Bose–Hubbard model on the triangular lattice at fixed chemical potential: moment bootstrap

Each site of the infinite triangular lattice holds any number of bosons, n = b†b. A site has 6 neighbours.
H = −Σ_⟨ij⟩ (b_i†b_j + h.c.) + 15 Σ n_i(n_i − 1) − 12 Σ n_i.
Bound e, the lowest energy per site over all particle numbers.

Bounds and proved ranges are rounded outwards (lower ends down, upper ends up). Gaps come from the rounded bounds.

For a first lower bound, dropping (b_i − b_j)†(b_i − b_j) ≥ 0 from every bond leaves 15n(n − 1) − 18n on each site. For n = 0, 1, 2, … this convex function starts 0, −18, −6, 36, so e ≥ −18.

Trial states give the upper bounds −12.100 from a mean-field product with ⟨n⟩ = 1.00 and |⟨b⟩| = 0.47; −12.226 from a product of clusters of 4 sites. A pair gas starts from n = 1 everywhere, with energy −12. Exciting a bond to the normalized first-order correction to its two sites costs Δ = 30, with matrix element τ = 2. Let ψ be the square root of a distribution that excites disjoint bonds with weight y² each, y = 0.064. As ψ ≥ 0 and no off-diagonal element of H is positive, other hops can be dropped, and a bond that is excited with probability w adds at most w(Δ − 2τ/y). The monomer–dimer recursion gives w ≥ 0.003920. With 3 bonds per site that adds at most −0.382, so e ≤ −12.382.

The bootstrap works with the moments of a large periodic lattice's ground state, which stays a ground state when averaged over the space group, complex conjugation and the global phase. Let 1 be a neighbour of site 0, and average over the choices. Then
e = −12⟨n⟩ + 15⟨b†²b²⟩ − 6⟨b₀†b₁⟩.
Minimizing this under constraints that the ground state obeys gives a lower bound. For any operators O, the matrix ⟨O†O′⟩ is positive (positivity), and ⟨[H, O]⟩ = 0 (stationarity). As no O can lower the energy, the matrix G(O, O′) = ½⟨O†[H, O′] + O′†[H, O]⟩ is positive too (stability). For example,
G(b, b) = 12⟨n⟩ − 30⟨b†²b²⟩ + 6⟨b₀†b₁⟩
G(b†, b†) = −12 + 48⟨n⟩ + 30⟨b†²b²⟩ − 6⟨b₀†b₁⟩
G(n, n) = 6⟨b₀†b₁⟩
G(b², b²) = −6⟨b†²b²⟩ − 60⟨b†³b³⟩ + 12⟨b₀†²b₀b₁⟩
G(b†b², b†b²) = −18⟨b†²b²⟩ − 78⟨b†³b³⟩ − 30⟨b†⁴b⁴⟩ + 12⟨b₀†²b₀b₁⟩ + 6⟨b₀†³b₀²b₁⟩
G(b†², b†²) = 12 + 384⟨n⟩ + 366⟨b†²b²⟩ + 60⟨b†³b³⟩ − 24⟨b₀†b₁⟩ − 12⟨b₀†²b₀b₁⟩
G(b, b†b²) = −18⟨b†²b²⟩ − 30⟨b†³b³⟩ + 6⟨b₀†²b₀b₁⟩

The first rung is positivity for the operators 1, b₀², b₀³, and b, b† and n on site 0 and its 6 neighbours. Later rungs add stationarity and stability, which grow with the moments in use, and these groups of operators with their adjoints (not counting any that the first rung has):
hops (12 operators): b_i†b_j, n_j on bonds at site 0
far (24 operators): b within two steps
cubics (62 operators): b_i, n_i b_i, n_i b_j, b_i†b_j² on the hops' bonds
pairs (25 operators): b_i², b_i b_j there
quartics (37 operators): b_i†²b_i², b_i†²b_i b_j, n_i n_j there
integers: ⟨O†(n₀ − m)(n₀ − m − 1)O′⟩ is positive, for m = 0…3 and O of degree 2 or less
Each dual certificate is checked in interval arithmetic. Its residual is controlled by a priori bounds ⟨b†ᵏbᵏ⟩ ≤ 1.6, 0.97, 0.32, 0.17, … for k = 1, 2, …, which follow from G(bᵏ, bᵏ) ≥ 0.

Each row keeps the earlier constraints. Where there was a choice, the first column shows the gap that each candidate would leave, and the best was taken. Gaps to −12.382 are relative to the size of the best trial state's retained hopping energy, which is 0.735.
gap if added | added | moments | largest matrix | e ≥ | gap | seconds (other candidates excluded)
– | first rung | 9 | 8 | −18.151 | 785% | 0.02
– | stationarity and stability | 14 | 8 | −18.151 | 785% | 0.03
hops 127%, far 785%, cubics 126%, pairs 785%, quartics 572%, integers 764% | cubics | 65 | 38 | −13.308 | 126% | 0.1
hops 82%, far 118%, pairs 119%, quartics 80%, integers 78% | integers | 98 | 38 | −12.958 | 78% | 0.2
hops 69%, far 60%, pairs 78%, quartics 75% | far | 131 | 50 | −12.821 | 60% | 0.3
hops 52%, pairs 58%, quartics 58% | hops | 158 | 50 | −12.762 | 52% | 0.7
pairs 52%*, quartics 43% | quartics | 527 | 57 | −12.698 | 43% | 3
– | pairs | 527 | 57 | −12.696 | 43% | 3
The last rung has 51 stationarity equations. Its gap is 114% without stability, 65% without cubics, 59% without far, 53% without hops, 52%* without quartics, 44% without integers and still 43% without stationarity or without pairs. An asterisk means that the solver stalled short of the optimum, and the entry is the best that was certified with those constraints or some of them.

Some optimal moments of the first and last rungs follow. They are uncertified, and quantities at an optimum use their unrounded values. Extremizing a moment on the last rung, with the energy held below the best trial state's, proves a range for it. A dash marks a first-rung moment that isn't in e.
moment | first rung | last rung | proved range
⟨n⟩ | 1.100 | 1.000 | 0.949 to 1.049
⟨b†²b²⟩ | 0.11 | 0.09 | 0.02 to 0.16
⟨b₀†b₁⟩ | 1.10 | 0.33 | 0.12 to 0.42
⟨n₀n₁⟩ | – | 0.99 | 0.87 to 1.09
⟨b†³b³⟩ | – | 0.0017 | −0.0001 to 0.0048
At the last optimum, G(b, b†b²)² ≤ G(b, b) G(b†b², b†b²) reads 0.501² ≤ 11.4 × 0.580. The bounds leave open whether the density is exactly 1. In all, −12.696 ≤ e ≤ −12.382. Fitted to the last rung's moments, the operator A ≈ b₀ + 7.3n₀b₀ − 0.6 Σ_j b_j + 0.12n₀ Σ_j b_j − 0.48 Σ_j n_j b_j has ⟨A†A⟩ = 0.026 before rounding, against 1.0 for its first term alone, so its square is a nearly tight constraint.

With stationarity, stability, cubics, integers and far added, at other chemical potentials:
coefficient of Σ n | e ≥ | trial state's e | ⟨n⟩
3 | −0.69 | −0.51 | 0.23 to 0.48
−9/2 | −5.58 | −5.13 | 0.71 to 1.01
−39/2 | −20.97 | −20.12 | 1.00 to 1.34
−27 | −31.14 | −29.86 | 1.23 to 1.74